A spin glass with local fields on the three-leg ladder, repeating every 18 sites

The infinite three-leg ladder consists of the integer points (x, y) with y = 0, 2 (type A) or 1 (type B), with metric R² = x² + y². Spins σ = ±1 have H = −Σ J σσ′ − Σ η σ, with bonds on the pairs at R² = 1. The couplings have period (6,0). A cell's sites are a (0,0), b (1,0), c (2,0), d (3,0), e (4,0), f (5,0), g (0,1), h (1,1), i (2,1), j (3,1), k (4,1), l (5,1), m (0,2), n (1,2), o (2,2), p (3,2), q (4,2), r (5,2). Two letters name a bond, which may cross into the next cell. Unless listed, J = 1 and η = 0.

Sample 1: J = −1 on gl; η = −1 on f, l; η = 1 on h, i; η = −2 on c; η = 2 on a.
Sample 2: J = −1 on gl; η = −1 on i; η = 1 on p; η = −2 on e, f; η = 2 on d.
Sample 3: J = −1 on gl, mn, op, qr; η = −1 on c, j, m; η = 2 on a, g, p.
Sample 4: J = −1 on bh, ci, dj, hn; η = −1 on i, j; η = −2 on g; η = 2 on a.

Bound each sample's ground-state energy per cell, E₀, over all configurations of the infinite lattice.

Per cell, E = −S + 2W, where S is the sum of the strengths |J| and |η|, and W is that sum over the broken (positive) terms. A loop with a negative product of J, or a path [a…b] with a negative product of J and its two end fields, must break one of these terms. If such loops and paths are weighted so that those through each term add to at most its strength, their total weight is at most W. Those tried here repeat no letter, paths have at most 6 terms, and loops must close in the infinite lattice.

Sample 1 has S = 38. Its shortest candidates have 3 terms ([af], [ci]), and the best weights give W ≥ 2. Breaking af, ci in every cell would pay for these, but gives glrm no break. Allowing up to 4, 5 terms (8, 14 candidates) gives 4, 5.
The certificate puts weight 1 on [af], glrm, [abc], [cih], [ijkl]. So E₀ ≥ −38 + 2·5 = −28.
Setting σ = +1 on the whole cell breaks gl, c, f, l (a single letter is a field), so W = 5 and E₀ = −28. The shortest loops and paths proved 40% of W. A ground state can break terms with spare strength only at zero density, and here these are ag, bh, cd, de, dj, ef, ek, fl, gh, hn, io, jp, kq, mn, no, op, pq, qr.

Sample 2 has S = 38. Its shortest candidate has 3 terms ([de]), and the best weights give W ≥ 1. Breaking de in every cell would pay for it, but gives aflg no break. Allowing up to 4, 5 terms (8, 12 candidates) gives 3, 4.
The certificate puts weight 1 on [de], glrm, [dci], [ekqp]. So E₀ ≥ −38 + 2·4 = −30.
Setting σ = −1 on the whole cell breaks gl, d, p, so W = 4 and E₀ = −30. The shortest loops and paths proved 25% of W. Strength is spare on ab, af, ag, bc, bh, dj, ef, fl, gh, hi, hn, ij, io, jk, jp, kl, mn, no, op, qr, f.

Sample 3 has S = 39. Its shortest candidates have 3 terms ([gm], [jp]), and the best weights give W ≥ 2. Breaking gm, jp in every cell would pay for these, but gives aflg no break. Allowing up to 4, 5 terms (9, 18 candidates) gives 5, 6.
The certificate puts weight 1 on aflg, klrq, [abc]; 1/2 on [gm], [jp], ghnm, ijpo, [ghij], [mnop]. So E₀ ≥ −39 + 2·6 = −27.
Setting σ = −1 only on l, m, r breaks fl, gm, kl, op, c, j, so W = 6 and E₀ = −27. The shortest loops and paths proved 33% of W. Strength is spare on bh, cd, ci, de, dj, ef, ek, hi, hn, io, jk, mr, no, pq, a, g, p.

Sample 4 has S = 36. Its shortest candidate has 3 terms ([ag]), and the best weights give W ≥ 1. Breaking ag in every cell would pay for it, but gives dekj no break. Allowing up to 4, 5 terms (5, 7 candidates) gives 3, 4.
The certificate puts weight 1 on [ag], dekj, hion, [aflg]. So E₀ ≥ −36 + 2·4 = −28.
Setting σ = +1 only on a, b, c, d, e, f breaks ag, ek, fl, hn, so W = 4 and E₀ = −28. The shortest loops and paths proved 25% of W. Strength is spare on ab, bc, bh, cd, ci, ef, gh, gm, ij, jp, kl, kq, lr, mn, mr, op, pq, qr, i, j.

All this took 0.3 s.